Free energy of the Ising antiferromagnet in a field on a three-dimensional net with coordination 4 and 5

The infinite net has sites A, B and C in each cell (x,y,z). The bonds are A–A(0,0,1), A–B(0,−1,0), A–C, A–C(0,0,−1), B–B(1,0,0), B–C, C–C(1,0,0) and their translates, where a bare letter means cell 0. Each site has a spin + or −, and δᵢⱼ is 1 for equal spins and 0 otherwise, while uᵢ is 1 for + and 0 for −. The Boltzmann weight has a factor (3/4)^δᵢⱼ for each bond and (3/2)^uᵢ for each site. Up to a shift of the energy's zero, that is H = −ΣJσᵢσⱼ − hΣσᵢ with βJ = −0.144 and βh = 0.203. Z sums these weights on a box of N sites with free boundaries. Bound p = lim (ln Z)/N, which is −βf per site.

Bounds are rounded outwards (lower ones down, upper ones up). Gaps and percentages come from the printed numbers.

Give the states +, − independent probabilities (5/9, 4/9) on A and C; (9/16, 7/16) on B. By Gibbs–Bogoliubov, p is at least any state's entropy plus its mean log weight, here 0.6864 + 1.1821 ln(3/4) + 0.5579 ln(3/2), so p ≥ 0.5725.

Order the sites by z, then y, then x, then letter, and write the weight as a product of one factor W per site, which depends on that site and on a few earlier ones, its shield. Summing over the last site turns its W into a number R(shield), and so on backwards, so each site multiplies Z by between min R and max R. Moving a positive factor from some sites in one W to their translates in another leaves p unchanged, and can make R more even. Each site is numbered 0, and its shield 1, 2, … is the first k of its list, but always includes those before the semicolon, with which it interacts.
A: B(0,−1,0), C(0,0,−1), A(0,0,−1); C(−1,0,0), B(−1,0,0), A(1,0,−1), B(1,−1,0), C(1,0,−1), A(0,1,−1), C(0,1,−1)
B: B(−1,0,0); A, C(−1,0,0), A(0,1,−1), C(0,1,−1), A(1,1,−1), C(1,1,−1), A(1,0,−1), B(1,−1,0), C(1,0,−1)
C: B, A, C(−1,0,0); A(1,0,−1), B(1,−1,0), C(1,0,−1), A(2,0,−1), B(2,−1,0), C(2,0,−1), A(1,1,−1)

With nothing moved, only the sites that interact with site 0 matter.
A: W = (3/4)^(δ₀₁ + δ₀₂ + δ₀₃) · (3/2)^u₀, so R(+++) = 81/128 + 1 = 209/128, R(++−) = R(+−+) = R(−++) = 27/32 + 3/4 = 51/32, R(+−−) = R(−+−) = R(−−+) = 9/8 + 9/16 = 27/16, R(−−−) = 3/2 + 27/64 = 123/64.
B: W = (3/4)^δ₀₁ · (3/2)^u₀, so R(+) = 9/8 + 1 = 17/8, R(−) = 3/2 + 3/4 = 9/4.
C: W = (3/4)^(δ₀₁ + δ₀₂ + δ₀₃) · (3/2)^u₀, so R(+++) = 81/128 + 1 = 209/128, R(++−) = R(+−+) = R(−++) = 27/32 + 3/4 = 51/32, R(+−−) = R(−+−) = R(−−+) = 9/8 + 9/16 = 27/16, R(−−−) = 3/2 + 27/64 = 123/64.
Hence 51/32 × 17/8 × 51/32 ≤ e^(3p) ≤ 123/64 × 9/4 × 123/64, and 0.561 ≤ p ≤ 0.706.

At k = 1, move factors from 2,3 of A to 0,2 of C; 3 of A to 0 of A; 1 of A to 0 of B; 1 of B to 0 of B; 2 of C to 0 of A; 1 of C to 0 of B and 3 of C to 0 of C.
A: W = (3/4)^(δ₀₁ + δ₀₂ + δ₀₃) · (3/2)^u₀ · (24/25)^δ₂₃ · (12/13)^(u₀ − u₃) · (26/25)^u₁ · (22/23)^u₀, so R(+++) = 0.604 + 1.082 = 1.686, R(++−) = R(−++) = 1.555, R(+−+) = 1.684, R(+−−) = 0.9917 + 0.5616 ≈ 1.553, R(−+−) = 1.556, R(−−+) = 1.685, R(−−−) = 1.676.
B: W = (3/4)^δ₀₁ · (3/2)^u₀ · (25/26)^u₀ · (24/25)^(u₀ − u₁) · (20/21)^u₀, so R(+) = 1.030 + 1.042 = 2.072, R(−) = 1.319 + 0.750 = 2.069.
C: W = (3/4)^(δ₀₁ + δ₀₂ + δ₀₃) · (3/2)^u₀ · (25/24)^δ₀₂ · (23/22)^u₂ · (21/20)^(−u₀ + u₁ + u₃), so R(+++) = 0.7236 + 1.1526 ≈ 1.876, R(++−) = R(−++) = 0.919 + 0.823 = 1.742, R(+−+) = 0.886 + 0.861 = 1.747, R(+−−) = R(−−+) = 1.125 + 0.615 = 1.740, R(−+−) = 1.167 + 0.588 = 1.755, R(−−−) = 1.429 + 0.439 = 1.868.
Hence, rounding outwards, 1.553 × 2.068 × 1.740 ≤ e^(3p) ≤ 1.686 × 2.072 × 1.877, and 0.573 ≤ p ≤ 0.627.

Next, arbitrary moved factors are optimized for each side separately, the lower one by a local search. The upper bound is then the Markov entropy decomposition, which replaces the entropy per site by that of a site given its shield. Gaps are relative to Δ = p − 0.5603, the gain over uniformly random states, which is 0.0348 at the midpoint of the best bounds.
k | shield states | p ≥ | p ≤ | gap/Δ | time
1 | 18 | 0.581 | 0.617 | 103% | 0.1 s
2 | 20 | 0.581 | 0.609 | 80% | 0.1 s
3 | 24 | 0.583 | 0.606 | 66% | 0.1 s
4 | 48 | 0.588 | 0.603 | 43% | 0.1 s
6 | 192 | 0.5937 | 0.5965 | 8.0% | 0.2 s
8 | 768 | 0.5944 | 0.5958 | 4.0% | 0.5 s
10 | 3,072 | 0.59478 | 0.59546 | 2.0% | 6 s

Adding C(−1,0,0) for A, A(0,1,−1) for B and A(1,0,−1) for C at k = 4 divides the gap by 1.5, while adding C(−1,0,0) for B at k = 3 removes 18% of it. The Bethe approximation, 0.59589, lies 1.2% of Δ above the best upper bound. At k = 6, the upper bound is 0.706 with nothing moved, 0.6341 with one-site factors, 0.5970 with pairs and 0.5965 with triples, as with all factors.

The local distribution that attains the k = 10 upper bound has, uncertified, ⟨δᵢⱼ⟩ = 0.438 and ⟨uᵢ⟩ = 0.557, against 0.507 and 0.558 in the product state. With the weight (3/2)^(uᵢ) changed to w^(uᵢ), the bounds on p are these.
w | product state ≥ | k = 6 ≥ | k = 6 ≤
8/7 | 0.425 | 0.4474 | 0.4503
5/4 | 0.472 | 0.4944 | 0.4973
4/3 | 0.507 | 0.5290 | 0.5319
3/2 | 0.572 | 0.5937 | 0.5965
5/3 | 0.632 | 0.6533 | 0.6559
2 | 0.739 | 0.7600 | 0.7624
3 | 0.996 | 1.0139 | 1.0157